Casimir inequalities for a spin-(2, ½, 1, ½, ½) Heisenberg branched chain with five sites and one pendant spin per cell

Each cell n ∈ ℤ has spins aₙ, bₙ, cₙ, dₙ and fₙ of lengths 2, ½, 1, ½ and ½ (ħ = 1), and

H = Σₙ [3 (aₙ·bₙ + cₙ·dₙ + dₙ·fₙ) + 2 (aₙ·cₙ + fₙ·aₙ₊₁)].

Bound the ground-state energy per cell, e, in exact rationals by adding angular momenta.

Bounds and percentage ranges are rounded outwards (lower ends down, upper ends up), but a fraction's decimal after ≈ is rounded to the nearest. The gap and percentages come from the printed bounds.

Averaged over n, let x = ⟨aₙ·bₙ⟩, y = ⟨aₙ·cₙ⟩, z = ⟨fₙ·aₙ₊₁⟩, u = ⟨cₙ·dₙ⟩ and v = ⟨dₙ·fₙ⟩, so that e = 3x + 2y + 2z + 3u + 3v. A block here is two groups of spins, with one coupling inside each and one between them. The pairs in a group of total length A add up to [A(A + 1) − Σs(s + 1)]/2, and groups of lengths A ≥ B have a scalar product in [−B(A + 1), AB]. A block's lowest level is a linear inequality on the means, and a linear program combines these.

Single bonds give x ≥ −3/2, y ≥ −3, z ≥ −3/2, u ≥ −1 and v ≥ −3/4, so e ≥ −9/2 − 6 − 3 − 3 − 9/4 = −75/4 = −18.75.

Blocks of three spins:
- c₁·(a₁ + d₁) ≥ −1×(5/2 + 1), so y + u ≥ −7/2 (the last optimum had −4).
- f₁·(d₁ + a₂) ≥ −½×(5/2 + 1), so z + v ≥ −7/4 (was −9/4).
- d₁·(c₁ + f₁) ≥ −½×(3/2 + 1), so u + v ≥ −5/4 (was −7/4).
Then e = 3x + 2(y + u) + 2(z + v) + (u + v) ≥ −9/2 − 7 − 7/2 − 5/4 = −65/4 = −16.25. An optimal point is x = −3/2, y = −5/2, z = −3/2, u = −1, v = −1/4. Such blocks of four, five or six gain nothing in x, y, z, u and v alone.

All two-group blocks of up to six among seven consecutive spins (ordered a₁, b₁, c₁, d₁, f₁, a₂, …), with 30 unknowns, stay at −65/4.

From above, take products of blocks in which two groups at full length are coupled to their least total spin. The projection theorem gives the moments, and a bond between blocks has their product. Periods of 1 and 2 cells were searched.
- Single spins, repeated every cell: point a₁, d₁ up and b₁, c₁, f₁ down. Then x = −1, y = −2, z = −1, u = −1/2 and v = −1/4, so e ≤ −45/4 = −11.25.
- Pairs, repeated every cell: couple a₁ with b₁ to total spin 3/2, pointing up, so that ⟨a₁·b₁⟩ = −3/2, ⟨aᶻ₁⟩ = 9/5 and ⟨bᶻ₁⟩ = −3/10; point d₁ up and c₁, f₁ down. Then x = −3/2, y = −9/5, z = −9/10, u = −1/2 and v = −1/4, so e ≤ −243/20 = −12.15.
- Up to five spins, repeated every cell: couple a₂ + d₂ (spin 5/2) with f₁ + b₂ + c₂ (spin 2) to total spin ½, pointing up, so that, for example, ⟨f₁·a₂⟩ = −7/5, ⟨a₂·c₂⟩ = −14/5, ⟨f₁·d₂⟩ = −7/20, ⟨c₂·d₂⟩ = −7/10, ⟨aᶻ₂⟩ = 14/15, ⟨dᶻ₂⟩ = 7/30, ⟨fᶻ₁⟩ = −1/6 and ⟨cᶻ₂⟩ = −1/3. Then x = −7/5, y = −14/5, z = −7/5, u = −7/10 and v = −7/180, so e ≤ −889/60 ≈ −14.8167.

Numerically, locally translation-invariant density matrices on 9 spins certify e ≥ −15.707 (3 s for the best cluster tried), and a matrix-product state of bond dimension 32 certifies e ≤ −15.598 (0.8 s). The gap between the rational bounds −65/4 and −889/60 is 1.43, about 9.2% of |e| ≈ 15.598. By the numerical bounds, the rational lower bound's own error is 37 to 46% of that gap.

The matrix-product state has x = −1.489, y = −2.650, z = −1.355, u = −0.750 and v = −0.290 (uncertified). Its excess over −65/4 is the sum of each inequality's slack times its multiplier:

inequality | slack | multiplier | product
x ≥ −3/2 | 0.011 | 3 | 0.033
y + u ≥ −7/2 | 0.100 | 2 | 0.200
z + v ≥ −7/4 | 0.105 | 2 | 0.210
u + v ≥ −5/4 | 0.210 | 1 | 0.210

These products, from the rounded means, add up to 0.653.

With coupling J on the x, u and v bonds, e = Jx + 2y + 2z + Ju + Jv. The inequalities above give:

J | optimal x, y, z, u, v | e ≥
0 to 2 | −3/2, −3, −3/2, −1/2, −1/4 | −9 − (9/4)J
2 to 8 | −3/2, −5/2, −3/2, −1, −1/4 | −8 − (11/4)J